H₂⁺ at a bond length of 1 in a spheroidal cavity: a two-sided bound from Temple's inequality, and the terms that raise the lower bound

An electron moves around two fixed nuclei on the z axis: A, of charge 1, at z = −0.5, and B, of charge 1, at z = 0.5. Its distances are a from A and b from B. A hard wall confines it to a + b ≤ 2. E is the ground-state energy. In atomic units, without the constant Coulomb energy between A and B,
  H = −∇²/2 + V, with V = −1/a − 1/b.
The task is to bound E from both sides, without a basis set. Proved bounds are rounded outwards at each step, starting from unrounded values. The window and the final percentages come from the printed energies, and a number after “at most” is rounded up.

The configurations are |a − b| ≤ 1 ≤ a + b ≤ 2. Let c = (a² + b² − 1)/(2ab), the cosine of the angle between the directions to A and B. The lowest state is unique and has no nodes, so it is a function of a and b that is symmetric in a and b. With Δ = ∇²,
  |∇a|² = 1, |∇b|² = 1, ∇a·∇b = c, Δa = 2/a, Δb = 2/b.

Let E₁ be the next level among states of this form, or the start of their continuum if there is none. On these states (H − E)(H − E₁) ≥ 0, as no level lies between. For a trial state with mean ⟨H⟩ < E₁ and variance σ² = ⟨H²⟩ − ⟨H⟩², that gives
  ⟨H⟩ − σ²/(E₁ − ⟨H⟩) ≤ E ≤ ⟨H⟩ (Temple's inequality).
E₁ may be replaced by a proved lower bound that is still above ⟨H⟩, but not by a variational estimate, which is too high. So first bound E₁ from below.

Share the kinetic energy between K = −κ∇²/2 − 1/a − 1/b and L = −η²∇²/2, with κ + η² = 1.
Take K first, without the wall. In every state of this symmetry ⟨1/a⟩ = ⟨1/b⟩, so both nuclei may be put at A. Dropping the condition on parity can then only lower each level. The result is hydrogen-like, with levels −2/(κn²), and among all states with this angular momentum about the axis there is one with n = 1 below those with n = 2. So its two lowest levels are at least K₀ = −2/κ and K₁ = −1/(2κ).
Now take L. The spheroid lies inside a sphere of radius 1, which has lower levels. The kinetic energy's levels are η²j²/2, where for the two lowest of this symmetry j is the first zero of the Bessel function of order 1/2 (j² > 9.86) or 5/2 (j² > 33.21). So its two lowest levels are at least L₀ = 4.93η² and L₁ = 16.6η².
By Weyl's inequality, E₁ is at least K₁ + L₀ and at least K₀ + L₁. Scan η from 0 to 0.95 in steps of 0.05. Some of the results, including the best, are:
  η | K₁ + L₀ | K₀ + L₁
  0 | −0.5 | −2.0
  0.3 | −0.2 | −0.8
  0.6 | 0.9 | 2.8
  0.9 | 1.3 | 2.9
  0.8 | 1.7 | 5.0
The best is η = 0.8, which proves E₁ ≥ 5.0.

So use E₁ ≥ 5. Now take ψ = wP exp(−S), where w = 2 − a − b vanishes on the wall. For any function g,
  H(g exp(−S)) = (Wg + ∇S·∇g − Δg/2) exp(−S), with W = V + ΔS/2 − |∇S|²/2.
The variance is the mean square of Hψ/ψ − ⟨H⟩, the deviation of the local energy. Each round shows how much of it lies in a few regions, but chooses its term by scanning a fixed list of 13 terms for P and 3 for S. A constant in a denominator is tried at two values, and the better is used. Terms are ranked by the lower bound that they give. The best term, one of the next four, the one with the lowest ⟨H⟩ and a few drawn at random are shortlisted and optimized more thoroughly, and the best of them is kept. A large variational calculation, which is no part of the proof, is done first to set the regions and the constants, to measure gains and to judge when to stop.
The tables below are only computed. Those of the shortlists use unrounded values, and leave out near-ties with the best. For each state that is kept, P is optimized again after S is rounded, and ⟨H⟩ and σ² are enclosed by quadrature with rigorous error bounds.

Start with S = 0.45(a + b) and P = 1.
Then ⟨H⟩ ≈ 2.1512 and σ² ≤ 1.19. Temple's correction is at most 1.19/2.84 ≤ 0.420, which proves 1.731 ≤ E ≤ 2.152.

Round 1. The variance in a few regions, which may overlap, is:
  region | probability | share of σ² | mean deviation there
  min(a, b) < 0.21 | 10% | 62% | 1.7
  min(a, b) > 0.67 | 7% | 12% | 0.1
  c < −0.8 | 9% | 7% | 0.03
With all the parameters optimized again for each shortlisted term:
  term | its coefficient | ⟨H⟩ | σ² | lower bound
  a² + b² in P | −0.19 | 2.1252 | 0.108 | 2.088
  1/(1 + a)² + 1/(1 + b)² in P | −0.27 | 2.1288 | 0.157 | 2.074
  (a − b)⁴ in S | 0.12 | 2.1315 | 0.446 | 1.976
  (a + b)² in S | 0.22 | 2.1520 | 0.591 | 1.945
Keep a² + b² in P. Rounded, S = 0.1(a + b) and P = 1 − 0.19(a² + b²).
Then ⟨H⟩ ≈ 2.12473 and σ² ≤ 0.109. Temple's correction is at most 0.109/2.87 ≤ 0.0380, which proves 2.0867 ≤ E ≤ 2.1248.

Round 2. The variance in a few regions, which may overlap, is:
  region | probability | share of σ² | mean deviation there
  min(a, b) < 0.21 | 9% | 36% | 0.43
  min(a, b) > 0.67 | 8% | 7% | 0.15
  c < −0.8 | 9% | 13% | −0.32
With all the parameters optimized again for each shortlisted term:
  term | its coefficient | ⟨H⟩ | σ² | lower bound
  (a − b)² in P | −0.071 | 2.121091 | 0.0152 | 2.11580
  ab in P | 0.14 | 2.121091 | 0.0152 | 2.11580
  (a − b)⁴ in P | −0.034 | 2.122733 | 0.0493 | 2.1056
  a + b in P | 0.60 | 2.120968 | 0.00473 | 2.11933
  (a + b)² in S | −0.074 | 2.123367 | 0.0883 | 2.0927
  (a − b)² in S | 0.090 | 2.120910 | 0.00573 | 2.11892
Keep a + b in P, although (a − b)² in S gives a lower ⟨H⟩. Rounded, S = 0.5(a + b) and P = 1 − 0.427(a² + b²) + 0.63(a + b).
Then ⟨H⟩ ≈ 2.120972 and σ² ≤ 0.00482. Temple's correction is at most 0.00482/2.87 ≤ 0.00168, which proves 2.11929 ≤ E ≤ 2.12098.

Round 3. The variance in a few regions, which may overlap, is:
  region | probability | share of σ² | mean deviation there
  min(a, b) < 0.21 | 8% | 39% | 0.11
  min(a, b) > 0.67 | 8% | 5% | −0.051
  c < −0.8 | 9% | 8% | −0.054
With all the parameters optimized again for each shortlisted term:
  term | its coefficient | ⟨H⟩ | σ² | lower bound
  1/(0.3 + a)² + 1/(0.3 + b)² in P | 0.0013 | 2.120873 | 0.00324 | 2.11975
  ab in P | 0.052 | 2.120789 | 0.00243 | 2.11994
  (a − b)²/(a + b) in P | −0.024 | 2.120896 | 0.00375 | 2.11959
  (a − b)² in S | 0.029 | 2.120748 | 0.00131 | 2.12029
Keep (a − b)² in S. Rounded, S = 0.43(a + b) + 0.03(a − b)² and P = 1 − 0.335(a² + b²) + 0.414(a + b).
Then ⟨H⟩ ≈ 2.1207468 and σ² ≤ 0.00133. Temple's correction is at most 0.00133/2.87 ≤ 4.64×10⁻⁴, which proves 2.120282 ≤ E ≤ 2.120747.

Round 4. The variance in a few regions, which may overlap, is:
  region | probability | share of σ² | mean deviation there
  min(a, b) < 0.21 | 8% | 19% | 0.028
  min(a, b) > 0.67 | 8% | 39% | 0.014
  c < −0.8 | 9% | 4% | 0.013
With all the parameters optimized again for each shortlisted term:
  term | its coefficient | ⟨H⟩ | σ² | lower bound
  (a + b)² in P | −0.11 | 2.1207365 | 3.63×10⁻⁴ | 2.120610
  ab in P | −0.21 | 2.1207365 | 3.63×10⁻⁴ | 2.120610
  (a + b)³ in P | −0.022 | 2.1207350 | 2.86×10⁻⁴ | 2.120636
  a(a − b)² + b(b − a)² in P | 0.017 | 2.1207430 | 5.46×10⁻⁴ | 2.120554
  (a − b)²/(a + b) in P | 0.030 | 2.1207431 | 9.74×10⁻⁴ | 2.120405
  1/(a + b) in P | −0.085 | 2.1207416 | 6.20×10⁻⁴ | 2.120526
Keep (a + b)³ in P. Rounded, S = 0.51(a + b) + 0.1(a − b)² and P = 1 − 0.193(a² + b²) + 0.452(a + b) − 0.0228(a + b)³.
Then ⟨H⟩ ≈ 2.1207350 and σ² ≤ 2.89×10⁻⁴. Temple's correction is at most 2.89×10⁻⁴/2.87 ≤ 1.01×10⁻⁴, which proves 2.120633 ≤ E ≤ 2.120735.
In one more round, the computed lower bound comes within the search's tolerance of the large calculation's E, and the search stops without proving it.

The window is 1.0×10⁻⁴ wide. The large variational calculation gives E ≈ 2.120730 and E₁ ≤ 14.3 (computed). So 95% of the window lies below E, and a better bound on E₁ could cut Temple's correction by at most 77%.